A random-field ferromagnet on the kagome lattice, repeating every 27 sites

The infinite kagome lattice consists of the integer points (x, y) with x and y not both even, with metric R² = x² + xy + y². Spins σ = ±1 have H = −Σ J σσ′ − Σ η σ, with bonds on the pairs at R² = 1. The couplings have periods (6,0) and (0,6). A cell's sites are a (1,0), b (3,0), c (5,0), d (0,1), e (1,1), f (2,1), g (3,1), h (4,1), i (5,1), j (1,2), k (3,2), l (5,2), m (0,3), n (1,3), o (2,3), p (3,3), q (4,3), r (5,3), s (1,4), t (3,4), u (5,4), v (0,5), w (1,5), x (2,5), y (3,5), z (4,5), A (5,5). Two letters name a bond, which may cross into the next cell. Unless listed, J = 1 and η = 0.

Sample 1: η = −1 on k; η = 1 on b; η = −2 on c; η = −3 on o; η = 3 on s, z; η = −4 on t; η = 4 on e, i, u, v.
Sample 2: η = −1 on i; η = 1 on v; η = −2 on c, n, A; η = −4 on x; η = 4 on t.
Sample 3: η = −1 on d, v, A; η = 1 on g, t; η = −2 on a, z; η = 2 on c, n, q, r; η = −3 on b, j, l, x; η = −4 on e, p, u; η = 4 on f, h, i, k, m.
Sample 4: η = −1 on a, l; η = 1 on j; η = −2 on e, f, q, z; η = 2 on o; η = −3 on r; η = −4 on d, t, w, x; η = 4 on g, h, k, m, n, v.

Bound each sample's ground-state energy per cell, E₀, over all configurations of the infinite lattice.

Per cell, E = −S + 2W, where S is the sum of the strengths |J| and |η|, and W is that sum over the broken (positive) terms. A path of bonds between opposite fields, written [a…b], must break a bond or an end's field. If such paths are weighted so that those through each term add to at most its strength, their total weight is at most W. Those tried here repeat no letter and have at most 6 terms.

Sample 1 has S = 87. Its shortest candidates have 3 terms ([ci], [cv], [os]), and the best weights give W ≥ 3. Breaking ci, cv, os in every cell would pay for these, but gives [bgk] no break. Allowing up to 4, 5, 6 terms (15, 51, 151 candidates) gives 6, 9, 10.
The certificate puts weight 1 on [ci], [cv], [os], [bgk], [ons], [tyz], [eaxt], [ihko], [tqru], [ilqpt]. So E₀ ≥ −87 + 2·10 = −67.
Setting σ = +1 on the whole cell breaks c, k, o, t (a single letter is a field), so W = 10 and E₀ = −67. The shortest paths proved 30% of W.

Sample 2 has S = 70. Its shortest candidates have 3 terms ([cv], [tx], [vA]), and the best weights give W ≥ 2. Breaking tx, v in every cell would pay for these, but gives [tyx] no break. Allowing up to 4, 5 terms (9, 18 candidates) gives 3, 5.
The certificate puts weight 1 on [cv], [tx], [tyx], [ilqt], [nopt]. So E₀ ≥ −70 + 2·5 = −60.
Setting σ = −1 on the whole cell breaks t, v, so W = 5 and E₀ = −60. The shortest paths proved 40% of W.

Sample 3 has S = 115. Its shortest candidates have 3 terms ([bf], [bg], [cA], [cv], [di], [ef], [fj], [il], [jm], [jn], [kp], [lq], [lr], [mu], [pq], [pt], [ru], [tx]), and the best weights give W ≥ 17. Breaking bf, bg, cv, cA, di, ef, fj, il, jm, jn, kp, lq, lr, mu, pq, ru, t in every cell would pay for these, but gives [kop] no break. Allowing up to 4, 5 terms (78, 250 candidates) gives 20, 21.
The certificate puts weight 1 on [bf], [bg], [cA], [di], [ef], [fj], [il], [jm], [kp], [lq], [lr], [mu], [pq], [tx], [jnm], [kop], [mru], [awsn], [cvwx], [nosv], [ptqr]. So E₀ ≥ −115 + 2·21 = −73.
Setting σ = +1 only on c, f, g, h, i, k, m, r breaks bf, bg, cv, cA, di, ef, fj, il, jm, ko, kp, lr, mn, mu, qr, ru, n, q, t, so W = 21 and E₀ = −73. The shortest paths proved 81% of W.

Sample 4 has S = 110. Its shortest candidates have 3 terms ([ej], [fg], [fj], [mr], [vw]), and the best weights give W ≥ 4. Breaking fg, mr, vw, j in every cell would pay for these, but gives [dih] no break. Allowing up to 4, 5 terms (36, 151 candidates) gives 12, 14.
The certificate puts weight 1 on [ej], [fg], [mr], [vw], [fjm], [hil], [kpq], [muz], [nsw], [opt], [dicv], [gbyt], [hcAz], [ruAv]. So E₀ ≥ −110 + 2·14 = −82.
Setting σ = +1 only on c, g, h, j, k, m, n, o, s, v, A breaks bg, ci, ej, fg, fj, hi, kp, mr, mu, op, sw, uA, vw, zA, so W = 14 and E₀ = −82. The shortest paths proved 29% of W.

All this took 0.2 s, with the cell's paths already listed.